Three-spin clusters in a Heisenberg magnet on a strip of four triangles

Site i has spin sᵢ and spin vector Sᵢ (ħ = 1). Enclose the lowest eigenvalue E₀ of
  (a) H = 4S₁·S₂ + 2S₁·S₃ + 3S₂·S₃ + 2S₂·S₄ + 2S₃·S₄ + 2S₃·S₅ + 3S₄·S₅ + 2S₄·S₆ + 4S₅·S₆, with all spins 1/2
  (b) H = S₁·S₂ + 4S₁·S₃ + S₂·S₃ + 2S₂·S₄ + 4S₃·S₄ + 2S₃·S₅ + S₄·S₅ + 4S₄·S₆ + S₅·S₆, with all spins 1/2
  (c) H = S₁·S₂ + S₁·S₃ + S₂·S₃ + S₂·S₄ + S₃·S₄ + S₃·S₅ + S₄·S₅ + S₄·S₆ + S₅·S₆, with all spins 1/2

Bounds are rounded outwards (lower ones down, upper ones up). Percentages come from the rounded numbers as printed.

(a) Giving each term its own lowest eigenvalue, E₀ ≥ −18. On the doublets of three spins ½, the swaps 2Sᵢ·Sⱼ + ½ act as reflections in mirrors 60° apart. So a cluster with couplings u, v, w has the levels −(u + v + w)/4 ± R/2, with R² = u² + v² + w² − uv − uw − vw, and a quartet at (u + v + w)/4. Split H into these parts:
  2S₁·S₂ + 2S₁·S₃ + 2S₂·S₃ has R² = 4 + 4 + 4 − 4 − 4 − 4 = 0, minimum −3/2
  2S₁·S₂ + S₂·S₄ has R² = 4 + 1 − 2 = 3, minimum −3/4 − √3/2
  S₂·S₃ + S₂·S₄ + S₃·S₄ has R² = 1 + 1 + 1 − 1 − 1 − 1 = 0, minimum −3/4
  S₃·S₄ + S₃·S₅ + S₄·S₅ has R² = 0, minimum −3/4
  S₃·S₅ + 2S₅·S₆ has R² = 1 + 4 − 2 = 3, minimum −3/4 − √3/2
  2S₄·S₅ + 2S₄·S₆ + 2S₅·S₆ has R² = 0, minimum −3/2
The shared terms add up: 2 + 2 = 4 for S₁·S₂, S₅·S₆; 2 + 1 = 3 for S₂·S₃; 1 + 1 = 2 for S₂·S₄, S₃·S₄, S₃·S₅; 1 + 2 = 3 for S₄·S₅. So E₀ ≥ −6 − √3 ≥ −7.7321.

For an upper bound, take 4a + b, where a = (1,2)(3,4)(5,6), b = (1,2)(3,5)(4,6) are products of singlets (↑↓ − ↓↑)/√2. Between two of them, Sᵢ·Sⱼ is −3/4 or 3/4 times the overlap if their bonds link i to j in an odd or even number of steps, and otherwise 0. So
  ⟨a|H|a⟩ = (3/4)(−4 − 2 − 4) = −15/2
  ⟨a|b⟩ = 1/2, ⟨a|H|b⟩ = (3/8)(−4 − 2 − 2 + 3 − 2 − 4) = −33/8
  ⟨b|H|b⟩ = (3/4)(−4 − 2 − 2) = −6
and ⟨H⟩ = [16·(−15/2) + 8·(−33/8) − 6]/[16 + 8·(1/2) + 1] = −53/7 ≤ −7.5714.

Hence −7.7321 ≤ E₀ ≤ −7.5714, a gap of 2.1% of the trial energy's depth below the spectrum's mean (at 0). Numerically (uncertified) E₀ ≈ −7.6615, so the upper bound has 56% of the slack.

(b) Term by term, E₀ ≥ −15. Split H into these parts:
  S₁·S₂ + S₁·S₃ + S₂·S₃ has R² = 0, minimum −3/4
  2S₁·S₃ + 2S₃·S₄ has R² = 4 + 4 − 4 = 4, minimum −2
  S₁·S₃ + S₃·S₅ has R² = 1 + 1 − 1 = 1, minimum −1
  2S₂·S₄ + 2S₄·S₆ has R² = 4, minimum −2
  S₃·S₄ + S₃·S₅ has R² = 1, minimum −1
  S₃·S₄ + S₄·S₆ has R² = 1, minimum −1
  S₄·S₅ + S₄·S₆ + S₅·S₆ has R² = 0, minimum −3/4
Here 1 + 2 + 1 = 4 for S₁·S₃; 2 + 1 + 1 = 4 for S₃·S₄, S₄·S₆; 1 + 1 = 2 for S₃·S₅. So E₀ ≥ −17/2 = −8.5.

For an upper bound, take 5a + 3b − 2c, where a = (1,3)(2,5)(4,6), b = (1,2)(3,4)(5,6), c = (1,6)(2,4)(3,5). So
  ⟨a|H|a⟩ = (3/4)(−4 − 4) = −6
  ⟨a|b⟩ = 1/4, ⟨a|H|b⟩ = (3/16)(−1 − 4 + 1 − 2 − 4 − 2 + 1 − 4 − 1) = −3
  ⟨a|c⟩ = −1/4, ⟨a|H|c⟩ = (−3/16)(−1 − 4 + 1 − 2 − 4 − 2 + 1 − 4 − 1) = 3
  ⟨b|H|b⟩ = (3/4)(−1 − 4 − 1) = −9/2
  ⟨b|c⟩ = −1/4, ⟨b|H|c⟩ = (−3/16)(−1 − 4 + 1 − 2 − 4 − 2 + 1 − 4 − 1) = 3
  ⟨c|H|c⟩ = (3/4)(−2 − 2) = −3
and ⟨H⟩ = [25·(−6) + 30·(−3) − 20·3 + 9·(−9/2) − 12·3 + 4·(−3)]/[25 + 30·(1/4) − 20·(−1/4) + 9 − 12·(−1/4) + 4] = −777/107 ≤ −7.2616.

Hence −8.5 ≤ E₀ ≤ −7.2616, a gap of 17% of the trial energy's depth below the spectrum's mean (at 0). Numerically E₀ ≈ −7.3301, so the lower bound has 94% of the slack.

(c) Term by term, E₀ ≥ −27/4. Split H into these parts:
  S₁·S₂ + S₁·S₃ + (1/2)S₂·S₃ has R² = 1 + 1 + 1/4 − 1 − 1/2 − 1/2 = 1/4, minimum −7/8
  (1/2)S₂·S₃ + (1/2)S₂·S₄ + (1/2)S₃·S₄ has R² = 1/4 + 1/4 + 1/4 − 1/4 − 1/4 − 1/4 = 0, minimum −3/8
  (1/2)S₂·S₄ + (1/2)S₄·S₆ has R² = 1/4 + 1/4 − 1/4 = 1/4, minimum −1/2
  (1/2)S₃·S₄ + (1/2)S₃·S₅ + (1/2)S₄·S₅ has R² = 0, minimum −3/8
  (1/2)S₃·S₅ + (1/2)S₅·S₆ has R² = 1/4, minimum −1/2
  (1/2)S₄·S₅ + (1/2)S₄·S₆ + (1/2)S₅·S₆ has R² = 0, minimum −3/8
Here 1/2 + 1/2 = 1 for S₂·S₃, S₂·S₄, S₃·S₄, S₄·S₆, S₃·S₅, S₄·S₅, S₅·S₆. So E₀ ≥ −3.

For an upper bound, take 3a + 3b − c, where a = (1,2)(3,5)(4,6), b = (1,3)(2,4)(5,6), c = (1,4)(2,5)(3,6). So
  ⟨a|H|a⟩ = (3/4)(−1 − 1 − 1) = −9/4
  ⟨a|b⟩ = 1/4, ⟨a|H|b⟩ = (3/16)(−1 − 1 + 1 − 1 − 1 − 1 + 1 − 1 − 1) = −15/16
  ⟨a|c⟩ = 1/4, ⟨a|H|c⟩ = (3/16)(−1 − 1 + 1 + 1 + 1 − 1 − 1 − 1 + 1) = −3/16
  ⟨b|H|b⟩ = (3/4)(−1 − 1 − 1) = −9/4
  ⟨b|c⟩ = 1/4, ⟨b|H|c⟩ = (3/16)(1 − 1 − 1 − 1 + 1 + 1 + 1 − 1 − 1) = −3/16
  ⟨c|H|c⟩ = (3/4)(0) = 0
and ⟨H⟩ = [9·(−9/4) + 18·(−15/16) − 6·(−3/16) + 9·(−9/4) − 6·(−3/16)]/[9 + 18·(1/4) − 6·(1/4) + 9 − 6·(1/4) + 1] = −441/164 ≤ −2.6890.

Hence −3 ≤ E₀ ≤ −2.6890, a gap of 12% of the trial energy's depth below the spectrum's mean (at 0). Numerically E₀ ≈ −2.7087, so the lower bound has 94% of the slack.